Sums of squares for the gap of a 5-state chain with a matrix-product ground state

On an infinite chain with the states |0⟩, |1⟩, |2⟩, |3⟩, |4⟩, Ω has amplitudes ⋯A(s₁)A(s₂)⋯, where
A(0) = [[0,0,2], [−1,0,0], [0,1,0]]
A(1) = [[0,2,0], [0,0,2], [2,0,0]]
A(2) = [[0,0,1], [−2,0,0], [0,−1,0]]
A(3) = [[1,0,0], [0,1,0], [0,0,2]]
A(4) = [[1,0,0], [0,−1,0], [0,0,−1]]
In H = Σhᵢ, each h projects 2 adjacent sites on the kernel of their density matrix in Ω. Bound the bulk gap Δ.

All bounds are rounded outwards (lower ones down, upper ones up). The percentage width comes from the printed bounds, as does the percentage after “at least”, which is rounded down.

The entries of A(s₁)A(s₂) give the 2-site states that occur in Ω:
(1,1): 4|01⟩ − 2|10⟩ − 4|12⟩ + 2|21⟩ + |33⟩ + |34⟩ + |43⟩ + |44⟩
(1,2): 2|00⟩ − 2|02⟩ + 2|13⟩ − 2|14⟩ + |20⟩ − |22⟩ + 2|31⟩ + 2|41⟩
(1,3): 4|03⟩ − 2|04⟩ + 4|11⟩ + 2|23⟩ − |24⟩ + 2|30⟩ + |32⟩ + 2|40⟩ + |42⟩
(2,1): −|03⟩ − |04⟩ + 4|11⟩ − 2|23⟩ − 2|24⟩ − |30⟩ − 2|32⟩ + |40⟩ + 2|42⟩
(2,2): −2|01⟩ + 2|10⟩ − 2|12⟩ − 4|21⟩ + |33⟩ − |34⟩ − |43⟩ + |44⟩
(2,3): −2|00⟩ − |02⟩ + 4|13⟩ − 2|14⟩ − 4|20⟩ − 2|22⟩ + 2|31⟩ − 2|41⟩
(3,1): −|00⟩ − 2|02⟩ + 2|13⟩ + 2|14⟩ + |20⟩ + 2|22⟩ + 4|31⟩ − 2|41⟩
(3,2): |03⟩ − |04⟩ + 4|11⟩ − |23⟩ + |24⟩ + 2|30⟩ − 2|32⟩ − |40⟩ + |42⟩
(3,3): 2|01⟩ + 4|10⟩ + 2|12⟩ − 2|21⟩ + 4|33⟩ − 2|34⟩ − 2|43⟩ + |44⟩
They span 9 of 25 dimensions. Products of length 2 span all 3×3 matrices and 3 sites have exactly 9 zero-energy states. So on any longer stretch those differ only by their end indices, and Ω is the infinite chain's only one. The range of h, split into the parts P that it does not mix, is the orthogonal complement, spanned by these vectors:
P₁: |00⟩ − |20⟩ + |22⟩; |00⟩ − |13⟩ + |14⟩ − |20⟩ − |22⟩ + |31⟩; 2|02⟩ − |13⟩ − |14⟩ + 2|31⟩; |00⟩ − 2|02⟩ − |13⟩ − |14⟩ + |20⟩ − |22⟩ − |31⟩ − 3|41⟩; |00⟩ + 2|02⟩ + 3|13⟩ + 2|14⟩ + |20⟩ − |22⟩ − |31⟩
P₂: |34⟩ − |43⟩; |10⟩ + |34⟩ + |43⟩; |01⟩ − |10⟩ + |12⟩ − 2|21⟩ + |34⟩ + |43⟩; 2|01⟩ + |10⟩ − |21⟩ − 3|33⟩ − |34⟩; |12⟩ − |33⟩ + |43⟩ + 4|44⟩
P₃: |03⟩ − |30⟩ − |32⟩ − |42⟩; |04⟩ + |24⟩ + |40⟩ + |42⟩; |04⟩ + |11⟩ + |24⟩ − |30⟩ + |32⟩; |03⟩ + 2|04⟩ − |24⟩ − |40⟩ + |42⟩; 2|23⟩ − |30⟩ − |32⟩ − |40⟩ + |42⟩; |03⟩ − 2|04⟩ − |11⟩ − |23⟩ + |24⟩ − |30⟩ + |42⟩

The transfer map E(X) = ΣA(s)XA(s)ᵀ is [[2,4,5], [5,2,4], [4,2,5]] on X₁₁,X₂₂,X₃₃ and [[0,4,−4], [1,3,4], [4,1,1]] on X₁₂,X₂₃,X₃₁ (likewise transposed). From (x − 11)(x² + 2x − 2)(x³ − 4x² + 11x − 104)² = 0 its top eigenvalue is λ = 11, with left eigenvector L = diag(46, 34, 61) and right R = diag(1, 1, 1). The next in modulus is 5.47, so the correlation length is 1.43.

One site has density matrix [[279,0,99,0,0], [0,564,0,0,0], [99,0,243,0,0], [0,0,0,324,−110], [0,0,0,−110,141]]/1551. A single mode Σₓe^(ikx)(Oₓ − ⟨O⟩)Ω is orthogonal to Ω, so Δ is at most its energy f/S, where f and S are the Fourier sums over all x of ⟨O₀†HOₓ⟩ and of the connected Cₓ = ⟨O₀†Oₓ⟩. Cₓ and S come from unrounded values. The 9 best distinct bounds from the |s⟩⟨t| (all of these have ⟨O⟩ = 0), with k the best multiple of π/2 or π/3 for each O:
O | C₀, C₁, C₂ | f | k | S | Δ ≤
|0⟩⟨3| | 108/517, 0.0307, 0.0144 | 0.2215 + 0.01717 cos k | 0 | 0.3068 | 0.778
|1⟩⟨0| | 93/517, −16/17061, −16/1551 | 0.13477 − 0.0097936 cos k | π/2 | 0.20584 | 0.655
|1⟩⟨2| | 81/517, −0.0199, −0.00507 | 0.1260 − 0.03088 cos k | 2π/3 | 0.1924 | 0.736
|1⟩⟨3| | 108/517, 0.0553, 0.0301 | 0.156 + 0.0000223 cos k | 0 | 449/1034 | 0.360
|1⟩⟨4| | 1/11, −0.0171, −0.00264 | 0.06858 − 0.02585 cos k | 0 | 0.06975 | 0.613
|2⟩⟨1| | 4/11, −0.0199, −0.00507 | 0.3835 − 0.09338 cos k | 0 | 0.3259 | 0.891
|2⟩⟨3| | 108/517, 0.0205, 0.000682 | 0.2456 − 0.02680 cos k | 0 | 0.2542 | 0.861
|3⟩⟨0| | 93/517, 0.0307, 0.0144 | 0.2113 + 0.02654 cos k | 0 | 0.2778 | 0.857
|3⟩⟨1| | 4/11, 0.0553, 0.0301 | 0.4374 + 0.01115 cos k | 0 | 609/1034 | 0.762
Optimizing a plane wave of one tensor B that replaces the A's on 1, 2, 3 sites (36, 180, 900 parameters, 4 s) gives Δ ≤ 0.105, 0.0802, 0.0769 at k = 0.

Lower bounds. Let εₘ be the least nonzero level of m consecutive terms with open ends. Terms more than 1 apart commute, so their products are ≥ 0, and ‖h‖ ≤ 1. Squaring the block and adding its translates, as Knabe did, then gives Δ ≥ (mεₘ − 1)/(m − 1), which no length below makes positive. More flexibly, a semidefinite program makes Σᵢⱼhᵢhⱼ/(m − |i − j|) − γΣhᵢ/m + Y⊗1 − 1⊗Y ≥ 0 on the block, where Y acts on the excited states of m − 1 terms, within each class of strings that they connect. Over all translates Y cancels and only distant products are missing, so H² ≥ γH and Δ ≥ γ.
m | largest matrix | εₘ ≥ | unknowns in Y | γ | seconds
2 | 42 | 0.0581 | 51 | fails (≈ −0.54) | 0.04
3 | 209 | 0.0829 | 2301 | 0.0127 | 5

What mattered at m = 3. Each version of that inequality is limited by a worst block state (uncertified), whose products at distance 0, 1, … add up to about the best γ, in units of its energy. With Y = 0 it has 28, 54, 18% of its energy on successive terms, whereas Y forces equal shares.
version | % of its energy in the leading parts of h | products by distance | γ
Y = 0 | P₃: 44, P₂: 31, P₁: 25 | 1.000, −1.397, 0.082 | none
no products beyond distance 1 | P₃: 40, P₁: 34, P₂: 26 | 1.000, −1.232 | none
full | P₃: 40, P₁: 36, P₂: 24 | 1.0000, −1.0913, 0.1041 | 0.0127
The best trial state puts 39, 21, 40% of its energy in P₁, P₂, P₃.

So 0.0127 ≤ Δ ≤ 0.0769, a width of 83% of the upper bound. The level ε₃ exceeds Δ by at least 7.8%. A ring of 6 sites has gap 0.0732 (uncertified).